Confining the equilibrium size of ¹A₁ in two electrons on charges 3/4, 3/2 and 3/4 (isosceles triangle with apex angle 90°)

Two electrons move in the continuum around fixed point charges: X(1) and X(3) are each a distance R from X(2), at an angle of 90°. In atomic units Ĥ = h₁ + h₂ + 1/r₁₂ + C/R, with h = −∇²/2 − (3/4)/r_X(1) − (3/2)/r_X(2) − (3/4)/r_X(3). Here C/R is the centres' exact repulsion, so C is 2·(9/8)/1 + (9/16)/1.414 ≈ 2.648. The point group is C2v, with X(1) at (0, 0.71, −0.35)R, X(2) at (0, 0, 0.35)R and X(3) at (0, −0.71, −0.35)R. E(R) is the lowest level in ¹A₁ (totally symmetric). Where is its minimum, with the shape held fixed?

Bounds are rounded outwards (lower ones down, upper ones up), C is rounded down in the bound for small R, and each chord's constant term comes from its rounded slope. Gaps and the percentage come from the printed numbers, and the gaps are rounded up.

At each size, h is replaced by certified lower bounds on its levels, and 1/r₁₂ by the smaller (Q r₁₂ Q)⁻¹ on a set Q of orbital pairs. That is Bazley's lower bound on E, and it also gives a ρ below the next level. A normalized ψ of K correlated Gaussians gives the upper bound λ, with residual r = (Ĥ − λ)ψ. For a shift c that makes Ĥ + c positive, (Ĥ − E)(Ĥ − ρ)/(Ĥ + c) ≥ 0. This weighted form of Temple's inequality puts E within the gap μ(ρ + c)/(ρ − λ) of λ, for a certified μ ≥ ⟨r|(Ĥ + c)⁻¹|r⟩, rounded up far enough to cover the rounding of λ. An uncertified scan with a small basis locates the well and guides the choice of sizes. At R = 1.68, where ρ = −0.993 and c = 6.024:

K | λ | weighted gap
8 | −1.696 | 0.0170·5.031/0.703 ≤ 0.122
16 | −1.7035 | 0.00329·5.031/0.7105 ≤ 0.0233
32 | −1.70472 | 0.000525·5.031/0.71172 ≤ 0.00372
64 | −1.704924 | 4.84×10⁻⁵·5.031/0.711924 ≤ 0.000343
128 | −1.7049418 | 5.14×10⁻⁶·5.031/0.7119418 ≤ 0.0000364
256 | −1.70494347 | 6.56×10⁻⁷·5.031/0.71194347 ≤ 0.00000464

The well's lowest upper bound is U = −1.70494347, at R = 1.68. Other sizes, each with its own c, can do with fewer Gaussians where they lie well above that:

R | Bazley | ρ | K | λ | weighted gap | best lower bound L | seconds
0.4 | 0.7668 | 2.543 | 8 | 0.8332 | 0.0178·8.524/1.7098 ≤ 0.0888 | 0.7668 | 3.9
0.95 | −1.5239 | −0.356 | 16 | −1.4842 | 0.00293·5.857/1.1282 ≤ 0.0153 | −1.4995 | 4.2
1.38 | −1.7228 | −0.833 | 64 | −1.686016 | 4.63×10⁻⁵·5.249/0.853016 ≤ 0.000285 | −1.686301 | 8.2
1.56 | −1.7377 | −0.938 | 128 | −1.7026447 | 4.85×10⁻⁶·4.965/0.7646447 ≤ 0.0000315 | −1.7026762 | 16
1.63 | −1.7391 | −0.972 | 128 | −1.7046159 | 5.65×10⁻⁶·5.004/0.7326159 ≤ 0.0000386 | −1.7046545 | 14
1.658 | −1.7390 | −0.984 | 256 | −1.70489924 | 6.88×10⁻⁷·5.02/0.72089924 ≤ 0.00000480 | −1.70490404 | 47
1.667 | −1.7391 | −0.988 | 256 | −1.70493538 | 6.31×10⁻⁷·5.024/0.71693538 ≤ 0.00000443 | −1.70493981 | 45
1.68 | −1.7390 | −0.993 | 256 | −1.70494347 | 6.56×10⁻⁷·5.031/0.71194347 ≤ 0.00000464 | −1.70494811 | 45
1.685 | −1.7390 | −0.995 | 256 | −1.70493310 | 7.34×10⁻⁷·5.034/0.70993310 ≤ 0.00000521 | −1.70493831 | 56
1.695 | −1.7390 | −0.999 | 256 | −1.70489075 | 6.87×10⁻⁷·5.039/0.70589075 ≤ 0.00000491 | −1.70489566 | 50
1.725 | −1.7384 | −1.012 | 128 | −1.7045972 | 4.88×10⁻⁶·5.054/0.6925972 ≤ 0.0000357 | −1.7046329 | 15
1.8 | −1.7364 | −1.041 | 128 | −1.7029180 | 5.24×10⁻⁶·4.889/0.6619180 ≤ 0.0000388 | −1.7029568 | 20
2 | −1.7264 | −1.104 | 64 | −1.693748 | 5.25×10⁻⁵·4.973/0.589748 ≤ 0.000443 | −1.694191 | 7.3
2.5 | −1.6930 | −1.214 | 32 | −1.65911 | 0.000446·4.927/0.44511 ≤ 0.00494 | −1.66405 | 4.8
3.7 | −1.6225 | −1.338 | 32 | −1.58732 | 0.000378·4.947/0.24932 ≤ 0.00751 | −1.59483 | 5.5
6.5 | −1.5688 | −1.393 | 32 | −1.52234 | 0.000155·5.2/0.12934 ≤ 0.00624 | −1.52858 | 5.2
12 | −1.5366 | −1.415 | 32 | −1.49481 | 2.77×10⁻⁵·5.365/0.07981 ≤ 0.00187 | −1.49668 | 6.2

Scaling lengths by R turns R²Ĥ into a kinetic energy plus R times a fixed potential, so R²E is concave and lies above its chords. Between sizes a and b, R²(E − U) is therefore at least its own chord less |U|(R − a)(b − R). Give each size with L > U the reach w = R√((L − U)/|U|), rounded down. By Cauchy–Schwarz, E stays above U between two sizes whose reaches add up to more than the step between them:

R | L − U | w | w + next w, against the step
0.4 | 2.47174347 | 0.481 | 0.81 > 0.55
0.95 | 0.20544347 | 0.329 | 0.473 > 0.43
1.38 | 0.01864247 | 0.144 | 0.2008 > 0.18
1.56 | 0.00226727 | 0.0568 | 0.078 > 0.07
1.63 | 0.00028897 | 0.0212 | 0.02917 > 0.028
1.658 | 0.00003943 | 0.00797 | 0.01041 > 0.009
1.667 | 0.00000366 | 0.00244 | —
1.68 | −0.00000464 | no reach | —
1.685 | 0.00000516 | 0.00293 | 0.0119 > 0.01
1.695 | 0.00004781 | 0.00897 | 0.03217 > 0.03
1.725 | 0.00031057 | 0.0232 | 0.0846 > 0.075
1.8 | 0.00198667 | 0.0614 | 0.2194 > 0.2
2 | 0.01075247 | 0.158 | 0.545 > 0.5
2.5 | 0.04089347 | 0.387 | 1.327 > 1.2
3.7 | 0.11011347 | 0.94 | 3.03 > 2.8
6.5 | 0.17636347 | 2.09 | 6.28 > 5.5
12 | 0.20826347 | 4.19 | —

For small R, uniting the centres and dropping the electrons' repulsion (1s², charge 3) gives E ≥ −9 + 2.6477/R, which is at least −0.18 up to R = 0.3. Its reach there is 0.283, and 0.764 > 0.1 joins it to R = 0.4. Over R ≤ 12, then, E is lowest between R = 1.667 and 1.685 (±0.54%), which proves a local minimum. The chords there, rounded down to R²E ≥ 4.77779016 − 5.70823554R and 4.81701811 − 5.73158551R, keep E above −1.7049699 and −1.7049486, so that minimum is in [−1.7049699, −1.70494347]. Reaching R = 12 from there costs at least 0.20826347. Bazley's bounds alone first exceed U at R = 0.95 and 2.5, going outwards.